Two electrons in an elliptic quantum dot in a magnetic field

Two electrons in a trap with frequencies 1 and 1.8, and a magnetic field of cyclotron frequency 1.5, have the relative Hamiltonian H = p² + ¼[1.5625x² + 3.8025y²] − 0.75L + λ/r on ℝ², in oscillator units, with λ = 2 and L the angular momentum. E₁ ≤ E₂ ≤ … are its singlet levels that are even under inversion.

Bounds, including ρ, are rounded outwards (lower ones down, upper ones up), and the starting bound on E₅ is lowered by a further 0.001. Gaps come from the printed numbers.

At λ = 0 the modes have frequencies ½[√(2.8² + 1.5²) ∓ √(0.8² + 1.5²)], so the levels 0.73824(i + ½) + 2.43824(j + ½), with i + j even, begin with 1.5882 at (0, 0), 3.0647 at (2, 0), 4.5412 at (4, 0), 4.7647 at (1, 1) and 6.0177 at (6, 0). The tangent 2/r ≥ 3/1.66 − r²/1.66³ takes 0.87445 off each squared trap frequency, leaving modes 0.2520 and 2.1628. So E₁ ≥ 3.014 from 1.8072 + 0.5 × 0.2520 + 0.5 × 2.1628 and E₂ ≥ 3.518 from 1.8072 + 2.5 × 0.2520 + 0.5 × 2.1628.

Trial functions are rᵏ exp(ilθ) exp(−0.4r²), with θ the angle from the x axis and |l| ≤ k ≤ D, where the two lowest powers of l = 0 enter only as 1 + λr to keep ⟨H²⟩ finite. H sends rᵏ to (l² − k²)rᵏ⁻² + λrᵏ⁻¹ + (1.6k + 1.6 − 0.75l)rᵏ + (0.310625 − 0.56 cos²θ)rᵏ⁺², and between l = −2, 0 and 2, cos²θ has diagonal 1/2, 1/2, 1/2 and couplings 1/4 and 1/4.

Levels rise with λ, and if Eₙ₊₁ ≥ ρ, a state with mean η < ρ and variance σ² proves Eₙ ≥ η − σ²/(ρ − η). So start from E₅ ≥ 6.016, and raise λ while the Ritz value of E₄ (D = 28) stays under that.
λ | Ritz values just below η | η − σ²/(ρ − η) | from here on
1.4 | 3.18, 3.98, 5.16 | 5.9483 − (4.0×10⁻¹²)/(6.016 − 5.9483) | E₄ ≥ 5.948

At λ = 2, take ρ = 5.948. On the lowest three Ritz vectors, each negative eigenvalue μ of H − ρ against (H − ρ)² gives one of Lehmann's lower bounds ρ + 1/μ, from E₃ down. E₁'s gap is relative to its Coulomb shift 2.06.
D | functions | E₃ | E₂ | E₁ | σ² for E₁ | gap | time
4 | 12 | [4.44, 6.07] | [3.65, 4.46] | ≤ 3.657 | 0.040 | – | 10 ms
6 | 24 | [4.66, 5.60] | [4.28, 4.41] | [3.6388, 3.6451] | 0.0064 | 0.31% | 20 ms
8 | 40 | [5.21, 5.47] | [4.3846, 4.3911] | [3.64334, 3.64375] | 0.00079 | 0.020% | 20 ms
12 | 84 | [5.4222, 5.4316] | [4.389376, 4.389457] | [3.6436051, 3.6436084] | 7.3×10⁻⁶ | 0.00016% | 40 ms
16 | 144 | [5.43067, 5.43083] | [4.38944047, 4.38944120] | [3.643607481, 3.643607502] | 4.6×10⁻⁸ | 1.0×10⁻⁶% | 80 ms
Neither 3.0647 nor 3.518 could have served as Temple's ρ for E₁. E₁'s trial state has weights 0.0001, 0.0101, 0.6440, 0.3027, 0.0392, 0.0036, 0.0003 in l = −4, −2, 0, 2, 4, 6, 8, and under 0.0001 in each other l.